A strict-correlation bound on the ground state of four electrons hopping on 12 sites in a row

A finite lattice model has four spin-polarized electrons, at most one per site. The sites are at A 0, B 1, C 2, D 3, E 4, F 5, G 6, H 7, J 8, K 9, L 10, M 11. The softened Coulomb pair energy 120/(r + 1) is rounded to w = 60, 40, 30, 24, 20, 17, 15, 13, 12, 11, 10 at distances r = 1, 2, 3, 4, 5, 6, 7, 8, 9, 10, 11. A trap 18r² around F gives the rounded site energies v = A 450, B 288, C 162, D 72, E 18, F 0, G 18, H 72, J 162, K 288, L 450, M 648. With n_i counting the particles on site i, the Hamiltonian is Ĥ = T + Σ v_i n_i + W, where W is the total repulsion and T hops with amplitude −t = −10 along the bonds AB, BC, CD, DE, EF, FG, GH, HJ, JK, KL, LM. E₀ is its lowest eigenvalue.

Bounds are rounded outwards (lower ones down, upper ones up). Gaps come from the printed numbers.

The pair energies are
   B  C  D  E  F  G  H  J  K  L  M
A 60 40 30 24 20 17 15 13 12 11 10
B    60 40 30 24 20 17 15 13 12 11
C       60 40 30 24 20 17 15 13 12
D          60 40 30 24 20 17 15 13
E             60 40 30 24 20 17 15
F                60 40 30 24 20 17
G                   60 40 30 24 20
H                      60 40 30 24
J                         60 40 30
K                            60 40
L                               60

Upper bounds. Without hopping, a best configuration (list of occupied sites) is DEFG, with repulsion 60 + 40 + 30 + 60 + 40 + 60 = 290 and site energy 108, so E₀ ≤ 398. A trial vector from diagonalizing 495 states gives E₀ ≤ 390.0835, with ⟨n⟩ = A 7×10⁻⁸, B 7×10⁻⁵, C 0.02, D 0.64, E 0.87, F 0.95, G 0.87, H 0.64, J 0.02, K 7×10⁻⁵, L 7×10⁻⁸, M ≈0 (rounding makes them total 4.01). Gaps are relative to the 7.9165 that hopping gains.

Lower bounds. For any potential u, Ĥ = (T + Σ (v_i + u_i) n_i) + (W − Σ u_i n_i). The first part describes free fermions, and is at least the sum of its lowest filled levels, which are rounded down here. The second is classical, and is at least its minimum over the 495 configurations.
1. Take u = 0. The filled levels sum to −8.0630 + 16.1859 + 24.1568 + 72.7023 = 104.9820. The classical minimum is 116, at ADHM (tied with ADJM and AEJM). So E₀ ≥ 220.9820 (gap 2136%).
2. Take u = −v, which leaves bare hopping. The filled levels sum to −19.4189 − 17.7092 − 14.9703 − 11.3613 = −63.4597. The classical minimum is 290 + 108 = 398, at DEFG (tied with EFGH). So E₀ ≥ 334.5403 (gap 702%).
3. Take the mean field of the trial occupations, Σ_{j≠i} w_ij ⟨n_j⟩, rounded and shifted: u = (14, 33, 65, 62, 80, 86, 80, 62, 65, 33, 14, 0). The filled levels sum to 76.0839 + 95.3599 + 104.9865 + 135.5621 = 411.9924. The classical minimum is 185 − 290 = −105, at CEGJ. So E₀ ≥ 306.9924 (gap 1050%).
4. Maximize over u, which is Kohn–Sham theory with the strictly correlated functional, and round: u = (9, 23, 43, 79, 115, 125, 115, 79, 43, 23, 9, 0). The filled levels sum to 113.2502 + 128.3198 + 138.5712 + 153.8235 = 533.9647. The classical minimum is 234 − 378 = −144, at BEFG (tied with CEFG, DEFG, DEFH, DEGH, DFGH, EFGH, EFGJ and EFGK). So E₀ ≥ 389.9647 (gap 1.5%).

Before u is rounded, mixtures of the free ground states and of the classical minima share one density, A ≈0, B 0.0001, C 0.02, D 0.64, E 0.87, F 0.94, G 0.87, H 0.64, J 0.02, K 0.0001, L ≈0, M ≈0 (uncertified). The determinant of the filled levels is itself a trial state, with energy at most 390.2. The gap of 0.1188 has two sources: the trial vector lies 0.0207 above step 4's sum of levels and 0.0981 above its classical minimum. Eight of the vector's likeliest configurations are
configuration | repulsion W | Σu | W − Σu above its minimum | probability
DEFG | 60 + 40 + 30 + 60 + 40 + 60 = 290 | 434 | 0 | 0.333
EFGH | 60 + 40 + 30 + 60 + 40 + 60 = 290 | 434 | 0 | 0.333
DEFH | 60 + 40 + 24 + 60 + 30 + 40 = 254 | 398 | 0 | 0.123
DFGH | 40 + 30 + 24 + 60 + 40 + 60 = 254 | 398 | 0 | 0.123
DEGH | 60 + 30 + 24 + 40 + 30 + 60 = 244 | 388 | 0 | 0.052
CEFG | 40 + 30 + 24 + 60 + 40 + 60 = 254 | 398 | 0 | 0.011
EFGJ | 60 + 40 + 24 + 60 + 30 + 40 = 254 | 398 | 0 | 0.011
CEFH | 40 + 30 + 20 + 60 + 30 + 40 = 220 | 362 | 2 | 0.0039

Changing the hopping, with u optimized anew and each gap relative to that hopping's gain:
t | E₀ ≥, with u = 0 | E₀ ≥, best u | E₀ ≤ | gap
1 | 223.9 | 397.9258169 | 397.9258282 | 0.015%
3 | 223.7 | 397.32481 | 397.32575 | 0.14%
10 | 220.9 | 389.9647 | 390.0835 | 1.5%
30 | 194.1 | 336.51 | 338.89 | 4.0%
100 | −60.0 | 32.44 | 40.91 | 2.4%